Raising a lower bound for paired electrons, a few operators at a time: 8 electrons in 6 orbitals of the molecule OOC1N=CN1

The molecule C₂H₄N₂O₂ (SMILES OOC1N=CN1, with its heavy atoms numbered from the left). Bond lengths in Å: O2–C3 1.37; N4–C5 1.29. We keep 8 electrons in 6 delocalized RHF/6-31G orbitals, named by their main parts, and freeze the other 38. Filled in the mean field: 1 = σ(O2–C3), 2 = p(O2) + sp(N6) + π(N4–C5), 3 = p(O2) − sp(N6) − π(N4–C5), 4 = sp(N6) − π(N4–C5). Empty: 5 = π*(N4–C5), 6 = σ*(O2–C3).

We keep only the states in which every orbital is empty or holds a pair (seniority zero), so that each orbital is a pseudospin. Let b_p remove the pair from orbital p, and n_p = b_p†b_p. Operators on different orbitals commute, b_p b_p = 0 and b_p b_p† = 1 − n_p. Then H = Σ ε_p n_p + Σ_(p<q) [V_pq n_p n_q + K_pq (b_p†b_q + b_q†b_p)], where ε is the energy of a pair, V the repulsion of two pairs and K the exchange integral. It is defined by these rounded values, in millihartree, and any others are zero.
ε1 = −7520, ε2 = −5906, ε3 = −5288, ε4 = −4398, ε5 = −3734, ε6 = −4910
V12 = 2043, V13 = 1422, V14 = 1001, V15 = 985, V16 = 2390, V23 = 1181, V24 = 995, V25 = 1006, V26 = 1807, V34 = 1200, V35 = 1267, V36 = 1377, V45 = 1406, V46 = 1103, V56 = 1055
K12 = 51, K13 = 26, K14 = 3, K15 = 10, K16 = 165, K23 = 167, K24 = 46, K25 = 21, K26 = 21, K34 = 103, K35 = 60, K36 = 15, K45 = 98, K46 = 14, K56 = 27

E₀ is the lowest energy of this H for 4 pairs. Leaving out states can only raise the energy, so a lower bound for this H is not one for the whole active space. ⟨H⟩ is linear in the moments, the expectation values of normal-ordered products. As H is real, we can take the state to be real, so that a product and its adjoint have the same moment. Minimizing ⟨H⟩ over all values of the moments that meet a chosen set of necessary conditions is a semidefinite program, and gives a lower bound (the moment or sum-of-squares hierarchy, or bootstrap).

The conditions that we impose are:
- Products of occupations have the moments of some probability distribution over determinants with 4 pairs. Any other moment has the box bounds ±0.5.
- The square O†O has ⟨O†O⟩ ≥ 0 for every real combination O of the operators in a chosen basis, so that their moment matrix ⟨A†B⟩ is positive semidefinite. The basis can hold products of b, b† and n on up to two orbitals. The matrix has a block for each change in the number of pairs: b (with nb), b† (with nb†), b†b (with 1, n and nn), bb and b†b†. A moment enters the program when it first appears in H or in a condition, so a larger basis can bring new unknowns. So we test a candidate on the known part of its matrix, leaving out the operators whose products with it are new moments.

This H is small enough to diagonalize, so we do that first. To make a trial state, we take the main kets of the exact lowest state, and optimize and round their amplitudes. This trial state, which we don't normalize, gives an upper bound. Its kets list the orbitals that hold a pair.
ψ = 100|1 2 3 4⟩ − 13|1 2 3 5⟩ − 7|2 3 4 6⟩ − 4|1 2 4 5⟩ − |1 3 4 6⟩ + |2 3 5 6⟩
Its energy is U ≈ −15296.112, and its correlation energy, counted from its first ket, is 26. The orbitals hold 1.99, 2.00, 2.00, 1.97, 0.04 and 0.01 electrons, each rounded separately. By the gap we mean U minus the lower bound, and by a gain or loss a rise or fall of the lower bound. We also use E₀ to judge our progress and decide when to stop.

We start with an empty basis. The bound is then −16097.

At each step we look for single operators or small groups that would rule out the current minimizer, and shortlist them, mainly by cheap estimates that use ψ. We try each candidate by solving again, and keep the one that raises the bound most per operator. Those that we show or work through are picked afterwards: the winner, and a sample that favours large gains and violations. Choices are made before rounding, and ties or very near ties are broken arbitrarily. Gains, losses and computed bounds follow from the rounded gaps, so a very small gain or loss shows as zero. Moments, matrix entries, weights and other diagnostics are each rounded from unrounded values, so they can disagree in the last digits, or show as zero when small. Numbers are computed in floating point unless they are called proved. Proved bounds are rounded outwards, and the windows between them come from the printed numbers, as do percentages. By the minimizer we mean the optimal moments, taken near their analytic centre if they aren't unique.

In tables, O combines the new operators, and perhaps some already in the basis, so that its square has a negative average at the minimizer.

Step 1. The gap is 801. We try 14 candidates, and show 7.
The off-diagonal moments that lower the minimizer's energy most, relative to ψ, are ⟨b2†b3⟩ = −0.5 (0.00 in ψ; coefficient 334 in ⟨H⟩, counting every term with this moment), ⟨b1†b6⟩ = −0.5 (−0.07 in ψ; coefficient 330 in ⟨H⟩) and ⟨b3†b4⟩ = −0.5 (0.01 in ψ; coefficient 206 in ⟨H⟩).
add | O | ⟨O†O⟩ | in ψ | gain
1, b2†b3, b3†b4 | b2†b3 + b3†b4 + 0.7 | −0.91 | 0.50 | 253
b3, b4, b5 | b5 + 0.5 b3 + 0.5 b4 | −0.75 | 0.35 | 148
b1†, b3†, b4† | b1† + b3† + b4† | −3.0 | 0.03 | 132
b2†, b3†, b4† | b2† + b3† + b4† | −3.0 | 0.03 | 316
b3†, n3b4† | b3† + n3b4† | −1.0 | 0.03 | 103
b4†, n4b3† | b4† + n4b3† | −1.0 | 0.03 | 103
n3b4†, n4b3† | n3b4† + n4b3† | −1.0 | 0.03 | 103
We keep b2†, b3† and b4†.

The dual solution is a certificate: it writes ⟨H⟩ as the bound plus nonnegative terms, such as weighted squares. A term's slack is its value in ψ, so the slacks add up to the gap and show where the bound, or ψ, falls short. In a tight certificate, an operator's square can therefore have a large weight only if the operator nearly annihilates ψ. A certificate's split into squares isn't unique, so squares that we quote in different places can come from different splits.

Step 2. The gap is 485. We try 17 candidates, and show 9.
Terms with most slack, taking at most one from each block: 330(0.5 + ⟨b1†b6⟩) has 142; 196(0.5 + ⟨b4†b5⟩) has 73; 120(0.5 + ⟨b3†b5⟩) has 55.
Off the diagonal, the energy is lowered most by ⟨b1†b6⟩ = −0.5 (−0.07 in ψ; coefficient 330 in ⟨H⟩), ⟨b4†b5⟩ = −0.5 (−0.13 in ψ; coefficient 196 in ⟨H⟩), ⟨b3†b5⟩ = −0.5 (−0.04 in ψ; coefficient 120 in ⟨H⟩) and ⟨b1†b2⟩ = −0.5 (0.00 in ψ; coefficient 102 in ⟨H⟩).
The minimizer has ⟨b3†b5⟩ = −0.5 (−0.04 in ψ; coefficient 120 in ⟨H⟩), ⟨n3⟩ = 1 and ⟨n3n5⟩ = 0. For O = b3† + 0.4 n3b5†,
⟨O†O⟩ = [1 − ⟨n3⟩] + 0.16[⟨n3⟩ − ⟨n3n5⟩] + 0.8⟨b3†b5⟩ = 0.00 + 0.16 − 0.40 = −0.24, against 0.13 in ψ.
Adding n3b5† would bring in the new moments ⟨n3b2†b5⟩ and ⟨n3b4†b5⟩, and constrain ⟨b3†b5⟩, whose box-bound term has slack 55. It gains 57.
Other candidates:
add | O | ⟨O†O⟩ | in ψ | gain
n1, b1†b6 | b1†b6 + 0.4 n1 | −0.24 | 0.11 | 154
b1, b5, b6 | b5 + b6 + 0.6 b1 | −1.8 | 0.30 | 185
b1† | b1† + b2† | −1.0 | 0.01 | 80
b1†, b5†, b6† | b1† + b2† + 0.6 b5† + 0.6 b6† | −3.0 | 0.62 | 460
b5† | b2† + b3† + 0.7 b5† | −0.91 | 0.43 | 164
b5†, b6† | b2† + b3† + 0.8 b5† + 0.8 b6† | −2.6 | 1.2 | 216
n1b6†, n6b1† | n6b1† + 0.4 n1b6† | −0.24 | 0.11 | 154
n3b6† | b3† + 0.4 n3b6† | −0.24 | 0.16 | 15
We keep b5†. To see why b4† and b5† go together, note that b4†|1 2 3 5⟩ = b5†|1 2 3 4⟩. These kets have amplitudes −13 and 100 in ψ, so they cancel in b4† + 0.13 b5†. Its square averages to less than 0.00001 in ψ, against 0.017 for b4† alone. The new certificate has b5† in the square of b4† + 0.61 b3† + 0.21 b2† + 0.15 b5†, with weight 645, and its cross terms with b5† supply all of the coefficient 196 of ⟨b4†b5⟩ in ⟨H⟩.

Step 3. The gap is 321. We try 17 candidates, and show 8.
Terms with most slack: 330(0.5 + ⟨b1†b6⟩) has 142; 102(0.5 + ⟨b1†b2⟩) has 51.
Off the diagonal, the energy is lowered most by ⟨b1†b6⟩ = −0.5 (−0.07 in ψ; coefficient 330 in ⟨H⟩), ⟨b1†b2⟩ = −0.5 (0.00 in ψ; coefficient 102 in ⟨H⟩), ⟨b5†b6⟩ = −0.5 (0.00 in ψ; coefficient 54 in ⟨H⟩) and ⟨b1†b3⟩ = −0.5 (0.00 in ψ; coefficient 52 in ⟨H⟩).
The minimizer has ⟨b5†b6⟩ = −0.5 (0.00 in ψ; coefficient 54 in ⟨H⟩), ⟨n5⟩ = 0.02 and ⟨n5n6⟩ = 0.00. For O = n5b6† + 0.4 b5†,
⟨O†O⟩ = [⟨n5⟩ − ⟨n5n6⟩] + 0.16[1 − ⟨n5⟩] + 0.8⟨b5†b6⟩ = 0.02 + 0.16 − 0.40 = −0.22, against 0.18 in ψ.
Adding n5b6† would bring in the new moments ⟨n5b2†b6⟩, ⟨n5b3†b6⟩ and ⟨n5b4†b6⟩, and constrain ⟨b5†b6⟩, whose box-bound term has slack 27. It gains 19.
Other candidates:
add | O | ⟨O†O⟩ | in ψ | gain
n1, b1†b6 | b1†b6 + 0.4 n1 | −0.24 | 0.11 | 154
b6†b1, n6 | n6 + 0.4 b6†b1 | −0.24 | 0.11 | 140
b1, b5, b6 | b5 + b6 + 0.6 b1 | −1.8 | 0.30 | 176
b1† | b1† + b2† | −1.0 | 0.01 | 90
b6† | b2† + b3† + 0.7 b6† | −0.91 | 0.48 | 52
n2b1† | b2† + n2b1† | −1.0 | 0.01 | 51
n3b1† | b3† + n3b1† | −1.0 | 0.01 | 26
We keep b1†. The new certificate has b1† in the square of b1† + 0.021 b2† + …, with weight 2399, and its cross terms with b1† supply all of the coefficient 102 of ⟨b1†b2⟩ in ⟨H⟩.

Step 4. The gap is 230.8. We try 14 candidates, and show 10.
Terms with most slack: 330(0.5 + ⟨b1†b6⟩) has 142.
Off the diagonal, the energy is lowered most by ⟨b1†b6⟩ = −0.5 (−0.07 in ψ; coefficient 330 in ⟨H⟩), ⟨b5†b6⟩ = −0.5 (0.00 in ψ; coefficient 54 in ⟨H⟩) and ⟨b2†b6⟩ = −0.5 (−0.01 in ψ; coefficient 42 in ⟨H⟩).
The minimizer has ⟨b4†b6⟩ = −0.5 (0.00 in ψ; coefficient 28 in ⟨H⟩), ⟨n4⟩ = 0.98 and ⟨n4n6⟩ = 0.00. For O = b4† + 0.4 n4b6†,
⟨O†O⟩ = [1 − ⟨n4⟩] + 0.16[⟨n4⟩ − ⟨n4n6⟩] + 0.8⟨b4†b6⟩ = 0.02 + 0.16 − 0.40 = −0.22, against 0.17 in ψ.
Adding n4b6† would bring in 4 new moments, and constrain ⟨b4†b6⟩, whose box-bound term has slack 14. It gains 12.0.
Other candidates:
add | O | ⟨O†O⟩ | in ψ | gain
n1, b1†b6 | b1†b6 + 0.4 n1 | −0.24 | 0.11 | 152.6
b6†b1, n6 | n6 + 0.4 b6†b1 | −0.24 | 0.11 | 139.9
b1, b5, b6 | b6 + 0.8 b5 + 0.3 b1 | −1.0 | 0.06 | 166.5
b1, b6 | b6 + 0.4 b1 | −0.24 | 0.11 | 139.5
b6† | b1† + b2† + 0.7 b6† | −0.91 | 0.38 | 206.2
n1b6† | b1† + 0.4 n1b6† | −0.24 | 0.11 | 153.1
n3b6† | b3† + 0.4 n3b6† | −0.24 | 0.16 | 14.2
n5b6† | n5b6† + 0.4 b5† | −0.23 | 0.18 | 19.1
n5b6†, n6b5† | n5b6† + n6b5† | −1.0 | 0.02 | 27.0
We keep b6†. Note that b1†|2 3 4 6⟩ = b6†|1 2 3 4⟩. These kets have amplitudes −7 and 100 in ψ, so they cancel in b1† + 0.07 b6†. Its square averages to 0.000008 in ψ, against 0.0049 for b1† alone. The new certificate has b6† in the square of b1† + 0.13 b2† + 0.09 b3† + 0.07 b6† + …, with weight 2304, and its cross terms with b6† supply all of the coefficient 330 of ⟨b1†b6⟩ in ⟨H⟩.

Step 5. The gap is 24.57. We try 12 candidates.
Terms with most slack: 48(0.5 + ⟨b5†b6⟩) has 24.
As a check, we then solve for each operator not yet in block b†, with these gains: n1b2† → 0.00; n2b1† → 0.00; n1b3† → 0.00; n3b1† → 0.00; n1b4† → 0.00; n4b1† → 0.02; n1b5† → 0.00; n5b1† → 0.00; n1b6† → 0.00; n6b1† → 0.00; n2b3† → 0.00; n3b2† → 0.01; n2b4† → 0.00; n4b2† → 0.00; n2b5† → 0.00; n5b2† → 0.00; n2b6† → 0.00; n6b2† → 0.00; n3b4† → 0.00; n4b3† → 0.00; n3b5† → 0.00; n5b3† → 0.00; n3b6† → 0.00; n6b3† → 0.01; n4b5† → 0.00; n5b4† → 0.00; n4b6† → 0.00; n6b4† → 0.00; n5b6† → 17.28; n6b5† → 20.65.
The best of these is also the best of our candidates. We keep n6b5†. The new certificate has n6b5† in the square of n6b5† + 0.08 b6†, with weight 308, and its cross terms with n6b5† supply 48 of the coefficient 54 of ⟨b5†b6⟩ in ⟨H⟩.

Step 6. The gap is 3.92. We try 16 candidates.
Terms with most slack: the square of n6b5† + 0.38 b1† + 0.34 b3† + 0.32 b4† + … with weight 284 has 3.6.
As a check, we then solve for each operator not yet in block b†, with these gains: n1b2† → 0.00; n2b1† → 0.00; n1b3† → 0.00; n3b1† → 0.00; n1b4† → 0.00; n4b1† → 0.00; n1b5† → 2.31; n5b1† → 1.62; n1b6† → 0.00; n6b1† → 0.01; n2b3† → 0.00; n3b2† → 0.00; n2b4† → 0.00; n4b2† → 0.00; n2b5† → 0.01; n5b2† → 0.03; n2b6† → 0.00; n6b2† → 0.01; n3b4† → 0.00; n4b3† → 0.00; n3b5† → 0.00; n5b3† → 0.00; n3b6† → 0.00; n6b3† → 0.01; n4b5† → 0.00; n5b4† → 0.00; n4b6† → 0.00; n6b4† → 0.01; n5b6† → 3.02.
The best of these is also the best of our candidates. We keep n5b6†.

Step 7. The gap is 0.899. We try 17 candidates, and show 10.
Terms with most slack: the square of b3† + 0.74 b4† + 0.65 n6b5† + 0.44 b2† + … with weight 94 has 0.48.
Off the diagonal, the energy is lowered most by ⟨b5†b6⟩ = −0.009 (0.000 in ψ; coefficient 54 in ⟨H⟩), ⟨b4†b6⟩ = −0.016 (0.000 in ψ; coefficient 28 in ⟨H⟩) and ⟨b3†b6⟩ = −0.008 (0.000 in ψ; coefficient 30 in ⟨H⟩).
The minimizer has ⟨b5†b6⟩ = −0.009 (0.000 in ψ; coefficient 54 in ⟨H⟩). For A = n5, B = b5†b6 and C = b5†b4,
⟨A†A⟩ = ⟨n5⟩ = 0.018
⟨A†B⟩ = ⟨b5†b6⟩ = −0.0092, ⟨B†B⟩ = ⟨n6⟩ − ⟨n5n6⟩ = 0.005
⟨A†C⟩ = ⟨b4†b5⟩ = −0.126, ⟨B†C⟩ = ⟨b4†b6⟩ − ⟨n5b4†b6⟩ = −0.017, ⟨C†C⟩ = ⟨n4⟩ − ⟨n4n5⟩ = 0.98
So O = A + 0.9B + 0.1C has ⟨O†O⟩ = −0.013, against 0.0064 in ψ.
Adding b5†b4, n5 and b5†b6 gains 0.346.
Other candidates:
add | O | ⟨O†O⟩ | in ψ | gain
b1†b5, n1n6 | b1†b5 − 0.9 n1n6 | −0.0010 | 0.00018 | 0.041
b5†b1, n5, b5†b6 | b5†b6 + 0.4 n5 + 0.07 b5†b1 | −0.0045 | 0.0030 | 0.364
b6†b1, b6†b5, n6 | n6 + 0.4 b6†b5 + 0.07 b6†b1 | −0.0045 | 0.0030 | 0.231
b6†b4, b6†b5, n6 | b6†b5 + 0.9 n6 + 0.1 b6†b4 | −0.013 | 0.0065 | 0.383
b4, b5, b6 | b5 + 0.9 b6 + 0.1 b4 | −0.013 | 0.0065 | 0.237
n1b5† | (no short one found with round coefficients and a sizeable violation) | – | – | 0.181
n5b2† | b2† − 0.7 n5b2† + 0.01 b6† | −0.000086 | 0.0000018 | 0.008
n5b4† | b4† − n5b4† + 0.02 b6† | −0.00027 | 0.00040 | 0.124
b4†b5†, b5†b6† | b4†b5† + 0.02 b5†b6† | −0.00028 | 0.00039 | 0.124
We keep n1b5†. Note that n1b5†|1 2 3 4⟩ = b5†|1 2 3 4⟩. So this ket of ψ is annihilated by n1b5† − b5†. Its square averages to 0.005 in ψ, against 1.0 for n1b5† alone. The new certificate has n1b5† in the square of b1† + 0.43 b5† − 0.43 n6b5† − 0.43 n1b5† + …, with weight 603.

Step 8. The gap is 0.718. We try 16 candidates, and show 9.
(a) The minimizer has ⟨b4†b6⟩ = −0.016 (0.000 in ψ; coefficient 28 in ⟨H⟩). For A = b4†, B = n5b4† and C = b6†,
⟨A†A⟩ = 1 − ⟨n4⟩ = 0.01610
⟨A†B⟩ = ⟨n5⟩ − ⟨n4n5⟩ = 0.01610, ⟨B†B⟩ = ⟨n5⟩ − ⟨n4n5⟩ = 0.01610
⟨A†C⟩ = ⟨b4†b6⟩ = −0.0158, ⟨B†C⟩ = ⟨n5b4†b6⟩ = 0.0008, ⟨C†C⟩ = 1 − ⟨n6⟩ = 1.00
So O = A − B + 0.02C has ⟨O†O⟩ = −0.00026, against 0.00040 in ψ.
Adding n5b4† would bring in the new moments ⟨n5b1†b4⟩, ⟨n5b2†b4⟩ and ⟨n5b3†b4⟩. It gains 0.117.
(b) The minimizer has ⟨b5†b6⟩ = −0.0084 (0.000 in ψ; coefficient 54 in ⟨H⟩), ⟨n1⟩ = 0.9954, ⟨n6⟩ = 0.0047, ⟨n1n6⟩ = 0.0001, ⟨n5n6⟩ = 0 and ⟨n1b5†b6⟩ = −0.0008. For O = b6† − n1b6† + 0.9 n6b5†,
⟨O†O⟩ = [1 − ⟨n6⟩] + [⟨n1⟩ − ⟨n1n6⟩] + 0.81[⟨n6⟩ − ⟨n5n6⟩] − 2[⟨n1⟩ − ⟨n1n6⟩] + 1.8⟨b5†b6⟩ − 1.8⟨n1b5†b6⟩ = 0.9953 + 0.9953 + 0.0038 − 1.9906 − 0.0151 + 0.0014 = −0.0099, against 0.0040 in ψ.
Adding n1b6† would bring in the new moments ⟨n1b2†b6⟩, ⟨n1b3†b6⟩ and ⟨n1b4†b6⟩. It gains 0.061.
Gains from other candidates: b6†b4, b6†b5 and n6 → 0.204; b4, b5 and b6 → 0.069; n5b2† → 0.000; n6b2† → 0.003; n5b3† → 0.027; b1†b5† and b1†b6† → 0.061; b1†b5†, b1†b6† and b5†b6† → 0.207.
We keep n5b4†. The new certificate has n5b4† in the square of n5b4† − 0.7 b4† + 0.04 b5† + …, with weight 2453, and its cross terms with n5b4† supply 184 of the coefficient 196 of ⟨b4†b5⟩ in ⟨H⟩.

Step 9. The gap is 0.601. We try 14 candidates, and show 6.
Terms with most slack: the square of b1† + 0.23 b2† + 0.19 b3† + 0.18 n6b5† + … with weight 1461 has 0.27.
Off the diagonal, the energy is lowered most by ⟨b5†b6⟩ = −0.008 (0.000 in ψ; coefficient 54 in ⟨H⟩), ⟨b3†b6⟩ = −0.009 (0.000 in ψ; coefficient 30 in ⟨H⟩), ⟨b2†b5⟩ = −0.005 (0.000 in ψ; coefficient 42 in ⟨H⟩) and ⟨b4†b6⟩ = −0.006 (0.000 in ψ; coefficient 28 in ⟨H⟩).
The minimizer has ⟨b5†b6⟩ = −0.008 (0.000 in ψ; coefficient 54 in ⟨H⟩). For A = b1†b6† and B = b1†b5†,
⟨A†A⟩ = 1 − ⟨n1⟩ − ⟨n6⟩ + ⟨n1n6⟩ = 0
⟨A†B⟩ = ⟨b5†b6⟩ − ⟨n1b5†b6⟩ = −0.0074, ⟨B†B⟩ = 1 − ⟨n1⟩ − ⟨n5⟩ + ⟨n1n5⟩ = 0.005
So O = A + 0.7B has ⟨O†O⟩ = −0.0079, against 0.0023 in ψ.
Adding b1†b5† and b1†b6† gains 0.058.
Other candidates:
add | O | ⟨O†O⟩ | in ψ | gain
b5†b4, n5, b5†b6 | n5 + 0.9 b5†b6 + 0.1 b5†b4 | −0.010 | 0.0064 | 0.116
b6†b4, b6†b5, n6 | b6†b5 + 0.8 n6 + 0.1 b6†b4 | −0.0089 | 0.0056 | 0.162
b4, b5, b6 | b5 + 0.8 b6 + 0.1 b4 | −0.0089 | 0.0057 | 0.054
n1b6† | b6† − n1b6† + 0.9 n6b5† | −0.0095 | 0.0040 | 0.058
b1†b5†, b1†b6†, b5†b6† | b1†b5† + b1†b6† + 0.1 b5†b6† | −0.014 | 0.0009 | 0.202
We keep b1†b5†, b1†b6† and b5†b6†. Note that b1†b5†|2 3 4 6⟩ = b5†b6†|1 2 3 4⟩. These kets have amplitudes −7 and 100 in ψ, so they cancel in b1†b5† + 0.07 b5†b6†. Its square averages to 0 in ψ, against 0.0048 for b1†b5† alone. The new certificate has b5†b6† in the square of b1†b6† + 0.67 b1†b5† + 0.05 b5†b6†, with weight 63, and its cross terms with b5†b6† supply 6.0 of the coefficient 20 of ⟨b1†b5⟩ in ⟨H⟩.

Steps 10 and 11, showing only what we keep:
step | gap | add | O | ⟨O†O⟩ | in ψ | gain
10 | 0.399 | n5b3† | b3† − n5b3† + 0.01 b6† | −0.000080 | 0.00010 | 0.029
11 | 0.370 | n6b2† | (no short one found with round coefficients and a sizeable violation) | – | – | 0.005

Step 12. The gap is 0.365. We try 10 candidates, and show 4.
Terms with most slack: the square of b4† − 0.97 n5b4† + 0.86 b3† − 0.82 n5b3† + … with weight 872 has 0.19.
Off the diagonal, the energy is lowered most by ⟨b2†b5⟩ = −0.005 (0.000 in ψ; coefficient 42 in ⟨H⟩), ⟨b4†b6⟩ = −0.007 (0.000 in ψ; coefficient 28 in ⟨H⟩), ⟨b3†b6⟩ = −0.006 (0.000 in ψ; coefficient 30 in ⟨H⟩) and ⟨b5†b6⟩ = −0.0018 (0.0000 in ψ; coefficient 54 in ⟨H⟩).
Gains from some candidates: n6b1, n6b2 and n6b5 → 0.004; n1b3† → 0.001; n6b3† → 0.001; b1b6, b2b6 and b5b6 → 0.004.
A larger group can help where its members can't. So when progress is slow, we may also add many of a block's operators at once, and repeatedly drop those that the certificate needs least. Of the groups along the way that are small enough for one step (never over 14) and keep over 15% of the gain that the pruning starts with, we take the one that gains most per operator. Blocks that lack fewer than four operators are left out. A dash means that the operators added gain too little to be worth pruning, or that pruning left no such group. In block b†b the pruning starts from only 40 of the missing operators.
block | missing operators | gain from all | group left by pruning | its gain | per operator
b†b | 52 | 0.144 | – | – | –
b | 36 | 0.144 | – | – | –
b† | 24 | 0.032 | n4b1†, n4b5†, n4b6†, n6b4† | 0.018 | 0.0045
bb | 15 | 0.004 | – | – | –
b†b† | 12 | 0.001 | – | – | –
We keep n4b1†, n4b5†, n4b6† and n6b4†.

Step 13, showing only what we keep:
step | gap | add | O | ⟨O†O⟩ | in ψ | gain
13 | 0.347 | b4†b5†, b4†b6† | b4†b5† + b4†b6† + 0.13 b5†b6† | −0.0042 | 0 | 0.085

At step 11 we also tried adding many operators at once and pruning them, but got no better small group. With 21 operators added, the bound is −15296.374 and the gap is 0.262. We stop here, because little is left to gain in this way.

Gains from completing one block: b†b → 0.041; b → 0.041; b† → 0.015; bb → 0.018; b†b† → 0.005.
Putting every allowed operator into the basis would leave a gap of 0.221.

To see which of the first 12 choices still matter, we take each out of the final basis in turn:
operators | gain when added | loss if removed now
b2†, b3†, b4† | 316 | 430
b5† | 164 | 79.3
b1† | 90 | 240.9
b6† | 206.2 | 38.7
n6b5† | 20.65 | 0.336
n5b6† | 3.02 | 0.942
n1b5† | 0.181 | 0.122
n5b4† | 0.117 | 0.000
b1†b5†, b1†b6†, b5†b6† | 0.202 | 0.198
n5b3† | 0.029 | 0.034
n6b2† | 0.005 | 0.003
n4b1†, n4b5†, n4b6†, n6b4† | 0.018 | 0.103

A cheaper search takes the candidate with the highest score per operator at each step, without trying the others. Let −v be the lowest eigenvalue that the candidate's block would have at the minimizer, and s the average in ψ of that eigenvector's square. From the same start, each score picks up to 13 operators, and stops sooner if it finds no candidate that fits. These are its picks, and the gap after each:
By the violation v: b1†, b2† and b4† → 701; b3† → 405; b5† → 230.8; b6† → 24.57; n5b6† and n6b5† → 0.899; b5†b4, n5 and b5†b6 → 0.553; b5†b1 → 0.514; n5b1† → 0.361.
By the relative violation v/(v + s): b2† and b3† → 634; b1† → 557; b4† → 405; n4b5† → 320; n3b5† → 261.8; n2b5† → 240.8; b5† → 230.8; n2b3† → 230.8; b6† → 24.56; n6b5† → 3.91; n5b6† → 0.888; n5b2† → 0.888.
By their product v²/(v + s): b1†, b2† and b4† → 701; b3† → 405; b5† → 230.8; b6† → 24.57; n5b6† and n6b5† → 0.899; b5†b4, n5 and b5†b6 → 0.553; b5†b1 → 0.514; n5b1† → 0.361.
The search above left 0.399 after 13 operators.

The sum-of-squares certificate for the conditions that we chose, rounded to rational numbers and verified in exact arithmetic, proves E₀ ≥ −15296.375. These are some of its main squares:
weight | operator | slack
4424 | n4b1† − 0.5 b1† + 0.33 n5b4† − 0.29 b4† + … | 0.028
3736 | b5† − 0.81 n4b5† − 0.2 n6b5† − 0.19 n1b5† + … | 0.056
2823 | n5b3† − 0.6 b3† + 0.07 n5b4† − 0.04 b4† + … | 0.048
1321 | b1† − 0.56 n5b4† + 0.5 b4† − 0.36 n6b4† + … | 0.025
803 | b2† + 0.21 b3† + 0.04 n5b4† + … | 0.026
356 | b4†b6† + 0.23 b4†b5† + 0.13 b5†b6† | 0.002
Note that b5†|1 2 3 4⟩ = n4b5†|1 2 3 4⟩. So this ket of ψ is annihilated by b5† − n4b5†. Its square averages to 0 in ψ, against 1.0 for b5† alone.

With the trial state, we have proved −15296.375 ≤ E₀ ≤ −15296.112, a window of 0.263, or 1.0% of ψ's correlation energy. Our earlier diagonalization gave E₀ ≈ −15296.333, so the lower bound is off by 0.042 and the upper by 0.221.